Ranking eight arrangements of LiHeH⁴⁺ at R = 1.25 bohr

Two electrons (three for doublets and quartets) move in the continuum around fixed charges Z = 3, 2 and 1. In atomic units Ĥ is the sum of h = −∇²/2 − ΣZ/r for each electron and the Coulomb energies among the electrons and among the centres. With R = 1.25, the shapes are:
(a) He, Li and H lie on a line in that order, with spacing R (C∞v)
(b) Li, H and He lie on a line in that order, with spacing R (C∞v)
(c) Li, He and H lie on a line in that order, with spacing R (C∞v)
(d) H, He and Li lie on a line in that order, with spacings R and 5R/4 (C∞v)
(e) H, Li and He lie on a line in that order, with spacings R and 5R/4 (C∞v)
(f) He, H and Li lie on a line in that order, with spacings R and 5R/4 (C∞v)
(g) He, Li and H lie on a line in that order, with spacings R and 5R/4 (C∞v)
(h) Li, H and He lie on a line in that order, with spacings R and 5R/4 (C∞v)
How are their lowest singlets, triplets, doublets and quartets ordered?

Bounds are rounded outwards (lower ones down, upper ones up). Widths come from the printed bounds.

Each shape's own Coulomb energy, and certified bounds on its lowest one-electron levels, are:

shape | centres' energy | lower bounds on the levels of h
(a) | 3/1.25 + 6/1.25 + 2/2.5 = 8 | 1σ −6.940, 2σ −4.515, 3σ −3.093
(b) | 2/1.25 + 3/1.25 + 6/2.5 = 6.4 | 1σ −6.135, 2σ −4.203, 3σ −3.087
(c) | 2/1.25 + 6/1.25 + 3/2.5 = 7.6 | 1σ −6.610, 2σ −4.783, 1π −2.878
(d) | 2/1.25 + 6/1.5625 + 3/2.8125 ≈ 6.507 | 1σ −6.180, 2σ −4.582, 1π −2.676
(e) | 3/1.25 + 6/1.5625 + 2/2.8125 ≈ 6.951 | 1σ −6.598, 2σ −4.242, 3σ −3.020
(f) | 2/1.25 + 3/1.5625 + 6/2.8125 ≈ 5.653 | 1σ −5.878, 2σ −4.040, 3σ −3.005
(g) | 6/1.25 + 3/1.5625 + 2/2.8125 ≈ 7.431 | 1σ −6.790, 2σ −4.443, 3σ −2.963
(h) | 3/1.25 + 2/1.563 + 6/2.813 ≈ 5.813 | 1σ −6.039, 2σ −3.871, 3σ −3.099

The electrons' repulsion is positive, so filling those levels gives a lower bound, called bare. Bazley's bound restores part of the repulsion, by the Cauchy–Schwarz inequality 1/r₁₂ ≥ (Q r₁₂ Q)⁻¹ on a set Q of orbital pairs. Correlated Gaussians give the upper bound. If that lies below Bazley's bound ρ on the next level of the same symmetry (or a later one, if several are treated together), their residual, weighted by the inverse kinetic energy, gives a third lower bound (Temple and Lehmann). The lowest singlet has no node and so is totally symmetric, while for other spins the lower bounds are taken over every symmetry and Gaussians are tried in the likeliest. The leading configurations' weights are uncertified. Energies below include the centres' own, unrounded. Each enclosure's width is divided by the difference between the table's highest and lowest upper bounds, and braces group overlapping enclosures.

singlet | lowest found | bare | Bazley | best enclosure | width
(a) | ¹Σ⁺ (1σ)² 95% | −5.880 | −4.345 | [−4.2143815, −4.2143477] | 0.0067%
(b) | ¹Σ⁺ (1σ)² 93% | −5.870 | −4.334 | [−4.2021401, −4.2020993] | 0.0080%
(c) | ¹Σ⁺ (1σ)² 91% | −5.620 | −4.177 | [−4.0717761, −4.0717365] | 0.0078%
(d) | ¹Σ⁺ (1σ)² 86% | −5.854 | −4.389 | [−4.2776301, −4.2775758] | 0.011%
(e) | ¹Σ⁺ (1σ)² 95% | −6.245 | −4.688 | [−4.5433800, −4.5433476] | 0.0064%
(f) | ¹Σ⁺ (1σ)² 93% | −6.103 | −4.546 | [−4.3982266, −4.3981841] | 0.0084%
(g) | ¹Σ⁺ (1σ)² 95% | −6.149 | −4.621 | [−4.4974423, −4.4974130] | 0.0058%
(h) | ¹Σ⁺ (1σ)² 95% | −6.265 | −4.702 | [−4.5793634, −4.5793394] | 0.0047%

So (h) < (e) < (g) < (f) < (d) < (a) < (b) < (c), with (h) the lowest of these by at least 0.0359594. Of 28 comparisons with the upper bounds, the bare bounds settle 0, Bazley's 20 and the best 28. Without the centres' energy the order is (a) < (g) < (c) < (e) < (d) < (b) < (h) < (f).

triplet | lowest found | bare | Bazley | best enclosure | width
(a) | ³Σ⁺ 1σ 2σ over 99% | −3.455 | −2.694 | [−2.6705412, −2.6704788] | 0.0054%
(b) | ³Σ⁺ 1σ 2σ 98% | −3.938 | −3.448 | [−3.4389447, −3.4388966] | 0.0042%
(c) | ³Σ⁺ 1σ 2σ 99% | −3.793 | −3.057 | [−3.0376956, −3.0376550] | 0.0035%
(d) | ³Σ⁺ 1σ 2σ 99% | −4.256 | −3.633 | [−3.6208848, −3.6208558] | 0.0025%
(e) | ³Σ⁺ 1σ 2σ 99% | −3.889 | −3.235 | [−3.2153080, −3.2152519] | 0.0049%
(f) | ³Σ⁺ 1σ 2σ 98% | −4.265 | −3.842 | [−3.8261308, −3.8260879] | 0.0037%
(g) | ³Σ⁺ 1σ 2σ over 99% | −3.802 | −3.041 | [−3.0167695, −3.0167198] | 0.0043%
(h) | ³Σ⁺ 1σ 2σ 97% | −4.097 | −3.661 | [−3.6557989, −3.6557400] | 0.0051%

So (f) < (h) < (d) < (b) < (e) < (c) < (g) < (a), with (f) the lowest of these by at least 0.1702890. Of 28 comparisons with the upper bounds, the bare bounds settle 5, Bazley's 27 and the best 28. Without the centres' energy the order is (a) < (c) < (g) < (e) < (d) < (b) < (f) < (h).

doublet | lowest found | bare | Bazley | best enclosure | width
(b) | ²Σ⁺ | −10.073 | −7.553 | [−7.40209, −7.39744] | 1.5%
(d) | ²Σ⁺ | −10.436 | −7.635 | [−7.46974, −7.46131] | 2.7%
(e) | ²Σ⁺ | −10.487 | −7.600 | [−7.42702, −7.41981] | 2.3%
(f) | ²Σ⁺ | −10.143 | −7.741 | [−7.58259, −7.57926] | 1.1%
(g) | ²Σ⁺ | −10.592 | −7.461 | [−7.2843, −7.2710] | 4.3%
(h) | ²Σ⁺ | −10.136 | −7.714 | [−7.58653, −7.58212] | 1.4%

No doublet was sought for (a) or (c). For the others {(h), (f)} < (d) < (e) < (b) < (g). Of 15 comparisons with the upper bounds, the bare bounds settle 0, Bazley's 5 and the best 14. Without the centres' energy the order is (g) < (e) < (d) < (b) < (h) < (f).

quartet | lowest found | bare | Bazley | best enclosure | width
(b) | ⁴Σ⁺ | −7.025 | −5.282 | [−5.2583, −5.2345] | 3.2%
(d) | ⁴Σ⁺ | −6.932 | −5.200 | [−5.200, −5.1596] | 5.5%
(e) | ⁴Σ⁺ | −6.909 | −5.140 | [−5.1126, −5.0995] | 1.8%
(f) | ⁴Σ⁺ | −7.270 | −5.656 | [−5.6394, −5.6206] | 2.6%
(g) | ⁴Σ⁺ | −6.765 | −4.924 | [−4.8979, −4.8841] | 1.9%
(h) | ⁴Σ⁺ | −7.196 | −5.560 | [−5.5521, −5.5372] | 2.0%

No quartet was sought for (a) or (c). For the others (f) < (h) < (b) < (d) < (e) < (g), with (f) the lowest of these by at least 0.0685. Of 15 comparisons with the upper bounds, the bare bounds settle 0, Bazley's 15 and the best 15. Without the centres' energy the order is (g) < (e) < (d) < (b) < (h) < (f).